23 particles with the Coulomb repulsion 1/r in a periodic 2D cell

23 identical classical particles lie in a periodic cell of area 23, which is a 1 : √3 rectangle. They and their images interact by v(r) = 1/r, in a uniform neutralizing background. Enclose e₀, the least value of the energy per particle e.

Bounds, including those on the frustration, are rounded outwards (lower ones down, upper ones up) after allowing for numerical error, which can move even a round value. Gaps come from the printed bounds.

The edges are 3.644, 6.312, and the wave exp(2πik·x) with indices (n₁ n₂) has k² = q/39.837, where q = 3n₁² + n₂². Take Ewald's split v = s + w with s = erfc(√π r)/r, and let a hat denote the Fourier transform. Then e = b + ½ Σ s(r) + ½ Σ m ŵ(k). The first sum is over a particle's partners and images, averaged over particles, and the second over k ≠ 0, with m = |Σ exp(2πik·x)|²/529. The constant is b = [−ŝ(0) − w(0)]/2 = −2. Both sums are nonnegative, so e₀ ≥ −2.0001.

A Bravais lattice fits if its reciprocal basis has integer indices with determinant ±23. The best found are:
basis | q | first three r (partners) | ½ Σ s | ½ Σ m ŵ | e, at most
(1 6) (4 1) | 39, 49 | 0.989 (2), 1.109 (2), 1.143 (2) | 0.02185 | 0.02185 | −1.9563
(2 −5) (3 4) | 37, 43 | 0.964 (2), 1.039 (2), 1.381 (2) | 0.02573 | 0.02573 | −1.9485
(3 −2) (1 7) | 31, 52 | 0.882 (2), 1.143 (2), 1.354 (2) | 0.0349 | 0.0349 | −1.9302
(3 1) (2 −7) | 28, 61 | 0.838 (2), 1.237 (2), 1.297 (2) | 0.04494 | 0.04494 | −1.9101
None of 304 numerical descents beats the first.

Following Delsarte and Yudin, move a function g(x) = Σ g_k cos(2πk·x)/23 from the first sum to the second. Both stay nonnegative if g lies below s summed over images and g_k ≥ −ŵ(k), and the bound rises by [g₀ − g(0)]/2. Linear programs find g, and Taylor bounds on boxes prove the inequality. Gaps are relative to the 0.0437 between b and the upper bound. Unused waves have g_k = 0, so their ½ Σ m ŵ is dropped, which is listed for the best trial on the same scale. The relaxed (dual) optimum can give an unused wave an impossible m ≤ −0.002, and the first with k² < 5.5 is named.
q up to | waves | lower bound | gap | dropped | violated | seconds
13 | 26 | −1.9941 | 86% | 50% | m(0 4) = −0.25 | 0.2
25 | 42 | −1.9842 | 64% | 50% | m(3 0) = −0.19 | 0.3
43 | 78 | −1.9756 | 44% | 20% | m(2 7) = −0.071 | 0.3
84 | 160 | −1.9599 | 8.2% | under 0.1% | m(5 4) = −0.22 | 0.3
133 | 246 | −1.9594 | 7.1% | under 0.1% | m(5 9) = −0.17 | 0.8
199 | 368 | −1.9594 | 7.1% | under 0.1% | m(2 14) = −0.19 | 0.6
So −1.9594 ≤ e₀ ≤ −1.9563.

Some waves of the best certificate, with m averaged over those related by symmetry (uncertified; 0 means zero within the solvers' tolerance):
indices | number | q | k | ŵ | ŵ + g_k | m, relaxed | m, trial
(0 1) | 2 | 1 | 0.158 | 4.36 | 4.36 | 0 | 0
(1 0) | 2 | 3 | 0.274 | 1.79 | 1.78 | 0 | 0
(0 2) | 2 | 4 | 0.317 | 1.35 | 1.33 | 0 | 0
(1 5) | 4 | 28 | 0.838 | 0.0425 | 0.0163 | 0 | 0
(2 4) | 4 | 28 | 0.838 | 0.0425 | 0.0157 | 0 | 0
(3 1) | 4 | 28 | 0.838 | 0.0425 | 0.0138 | 0 | 0
(3 2) | 4 | 31 | 0.882 | 0.0306 | 0.00661 | 0 | 0
(0 6) | 2 | 36 | 0.951 | 0.0181 | 0.0023 | 0 | 0
(3 3) | 4 | 36 | 0.951 | 0.0181 | 0.00058 | 0 | 0
(2 5) | 4 | 37 | 0.964 | 0.0163 | 0 | 0.080 | 0
(1 6) | 4 | 39 | 0.989 | 0.0133 | 0 | 0.079 | 0.50
(3 4) | 4 | 43 | 1.039 | 0.00886 | 0 | 0.20 | 0
(2 6) | 4 | 48 | 1.098 | 0.00540 | 0 | 0.63 | 0
(4 0) | 2 | 48 | 1.098 | 0.00540 | 0 | 0.64 | 0
(0 7) | 2 | 49 | 1.109 | 0.00490 | 0 | 0.14 | 0
(4 1) | 4 | 49 | 1.109 | 0.00490 | 0 | 0.090 | 0.50
(1 7) | 4 | 52 | 1.143 | 0.00366 | 0.00021 | 0 | 0
(3 5) | 4 | 52 | 1.143 | 0.00366 | 0.00069 | 0 | 0.50
(4 2) | 4 | 52 | 1.143 | 0.00366 | 0 | 0.044 | 0
(4 3) | 4 | 57 | 1.196 | 0.00227 | 0.00050 | 0 | 0
Over all waves, and from unrounded values, the trial's ½ Σ (ŵ + g_k) m is 23% of the gap, with 23% from (3 5), and its pairs' s − g is the rest.

The infinite triangular crystal has e = −1.96052. This cell provably frustrates it, by between 0.0011 and 0.0043 per particle.